Exactly solvable pieces for the spin-1/2 Heisenberg model on the triakis triangular lattice, J = (1, 1)

Spins 1/2 sit on the infinite triakis triangular lattice (the dual of the tiling 3.12²). Its 2D cell has three sites (A, B1, B2), and A(1,0) is A shifted by (1,0) cells. Each cell's nine bonds form two symmetry classes:
class 1, J₁ = 1: A–A(1,0), A–A(0,1), A–A(1,−1) (making a connected net)
class 2, J₂ = 1: A–B1, A–B1(1,0), A–B1(0,1), A–B2, A–B2(−1,0), A–B2(0,−1) (making a connected net)
H = Σ J Sᵢ·Sⱼ counts each bond once, with ħ = 1. Bound the ground-state energy per site, e.

Decimal bounds are rounded outwards (lower ones down, upper ones up). Gaps and percentages come from the printed numbers.

Let cₖ be the mean of ⟨S·S⟩ over class k. The classes have 1 and 2 bonds per site, so e = c₁ + 2c₂. An operator inequality on a small piece, averaged over its symmetry copies, constrains c₁ and c₂ in any state. Minimizing e under such constraints gives a lower bound. A piece's sites are numbered as listed, and a sum of spins shares its letter with its quantum number.

Single bonds allow −3/4 ≤ c₁, c₂ ≤ 1/4, so e ≥ −9/4, with the optimum c = (−3/4, −3/4).

Stars.
(a) On the six-arm star {A, B1, B2, B1(1,0), B1(0,1), B2(−1,0), B2(0,−1)}, K = S₂+…+S₇ and T = S₁+K give S₁·K = (1/2)T(T+1) − (1/2)K(K+1) − 3/8, with minimum −2 at (K, T) = (3, 5/2) (next −3/2 at (2, 3/2), then −1 at (1, 1/2)). Its six bonds of class 2 give 6c₂ ≥ −2, which the last optimum's −9/2 violates.
(b) On the twelve-arm star {A, B1, B2, A(1,0), A(−1,0), A(0,1), A(0,−1), B1(1,0), B1(0,1), B2(−1,0), B2(0,−1), A(1,−1), A(−1,1)}, K = S₂+…+S₁₃ and T = S₁+K give S₁·K = (1/2)T(T+1) − (1/2)K(K+1) − 3/8, with minimum −7/2 at (K, T) = (6, 11/2) (next −3 at (5, 9/2), then −5/2 at (4, 7/2)). Its six class-1 and six class-2 bonds give 6c₁ + 6c₂ ≥ −7/2, which the last optimum's −9 violates.
By (a) and (b), e = (1/6)(6c₂) + (1/6)(6c₁ + 6c₂) ≥ −1/3 − 7/12 = −11/12, now at c = (−1/4, −1/3).

Simplices.
(c) On the triangle {A, B1, A(0,−1)}, T = S₁+S₂+S₃ gives S₁·S₂ + S₁·S₃ + S₂·S₃ = (1/2)T(T+1) − 9/8, with minimum −3/4 at T = 1/2 (next 3/4 at 3/2). Its bonds 1–3 (class 1) and 1–2, 2–3 (class 2) give c₁ + 2c₂ ≥ −3/4, which the last optimum's −11/12 violates.
By (c), e = (c₁ + 2c₂) ≥ −3/4, now at c = (−1/4, −1/4).

Complete multipartite pieces gain nothing, as c = (−1/4, −1/4) still satisfies all 5 inequalities kept for these pieces, which aren't listed here.

Pieces with weighted inner bonds.
(d) On the tetrahedron {B1, A, A(−1,0), A(0,−1)}, K = S₂+S₃+S₄ and T = S₁+K give 3S₁·K + S₂·S₃ + S₂·S₄ + S₃·S₄ = (3/2)T(T+1) − K(K+1) − 9/4, with minimum −3 at (K, T) = (1/2, 0) and (3/2, 1) (next 0 at (1/2, 1), then 3 at (3/2, 2)). Its bonds 2–3, 2–4, 3–4 (class 1) and 1–2, 1–3, 1–4 (class 2), counted with their weights, give 3c₁ + 9c₂ ≥ −3, which the last optimum's −3 just meets.
(e) On the 5-site piece {A, A(1,0), B1(1,0), B2, A(0,1)}, K = S₄+S₅, L = S₃+K and T = S₁+S₂+L give 2(S₁·S₂ + S₁·L + S₂·L) + 3S₄·S₅ = T(T+1) − L(L+1) + (3/2)K(K+1) − 15/4, with minimum −15/4 at (K, L, T) = (0, 1/2, 1/2) and (1, 3/2, 1/2) (next −3/4). Its bonds 1–2, 1–5, 2–5 (class 1) and 1–3, 1–4, 2–3, 2–4, 4–5 (class 2), counted with their weights, give 6c₁ + 11c₂ ≥ −15/4, which the last optimum's −17/4 violates.
By (d) and (e), e = (1/21)(3c₁ + 9c₂) + (1/7)(6c₁ + 11c₂) ≥ −1/7 − 15/28 = −19/28, now at c = (−1/28, −9/28).

Trial states give upper bounds.
Point the spins in a plane, with A at 0°, B1 at 120°, B2 at 240°, and turn them by 60° and 120° per cell along the two axes. Then c₁ = (1/6)cos 60° + (1/12)cos 120° and c₂ = (1/6)cos 120° + (1/12)cos 180°, so e ≤ −7/24 < −0.2916.
Put B1 and B2 down and A up in every cell. Then 0 of 3 and 6 of 6 bonds are antiparallel, so c = (1/4, −1/4) and e ≤ −1/4 = −0.25.
On each antiparallel bond, with i up and j down, now apply exp(−2iθ SˣᵢSʸⱼ), and write s = sin θ, u = cos θ. These gates commute, and a partner of spin S shortens a site's mean spin by u^(2S). Summing 2S over a site's partners gives m = 6 (A) and 3 (B1, B2). With g = uᵐ⁻¹, a gated bond's ⟨S·S⟩ is multiplied by gᵢgⱼ + s(gᵢ + gⱼ), and any other's by u^(2S) for each partner that its ends don't share:
  c₁ = (1/4)u⁸
  c₂ = −(1/4)u⁷ − (1/4)su² − (1/4)su⁵
At s = 0.35, c ≈ (0.1482, −0.2981) and e ≤ −0.4480.
Or isolate the two-arm star {A, B1, B2}, repeated in every cell. Rotation-averaged ground states make all other bonds vanish. On {A, B1, B2}, K = S₂+S₃ and T = S₁+K give S₁·K = (1/2)T(T+1) − (1/2)K(K+1) − 3/8, with minimum −1 at (K, T) = (1, 1/2). So e ≤ (−1)/3 = −1/3 < −0.3333.

Each row keeps the pieces above it, except in the last column. Gaps run from the exact fractions above to the −0.4480 of the gated state, relative to its magnitude.
pieces added | inequalities kept for these pieces (the strongest for each left side) | e ≥ | gap | e ≥ from these and single bonds
single bonds | 4 | −2.2500 | 402% | −2.2500
stars | 7 | −0.9167 | 105% | −0.9167
simplices | 3 | −0.7500 | 67% | −0.7500
complete multipartite pieces | 5 | −0.7500 | 67% | −1.2500
pieces with weighted inner bonds | 57 | −0.6786 | 51% | −0.6786
The last column also rests on:
  2c₁ + 4c₂ ≥ −5/2, from equal weights on the complete bipartite graph of 2 + 3 sites {A, A(1,0), B2, A(0,1), B1(1,0)}
  for complete multipartite pieces, e = (1/2)(2c₁ + 4c₂) ≥ −5/4
Of the inequalities kept in all rows together, 66 aren't printed above, as no bound in the table needs them.

So −0.6786 ≤ e ≤ −0.4480. The gated state leaves slack 0.7617 in (d) and 1.3601 in (e). Multiplied by 1/21 and 1/7, that is 16% and 84% of the gap of 0.2306. With e ≤ −0.4480, single bonds and the lettered inequalities force −0.719 ≤ c₁ ≤ 0.219; −0.334 ≤ c₂ ≤ 0.136.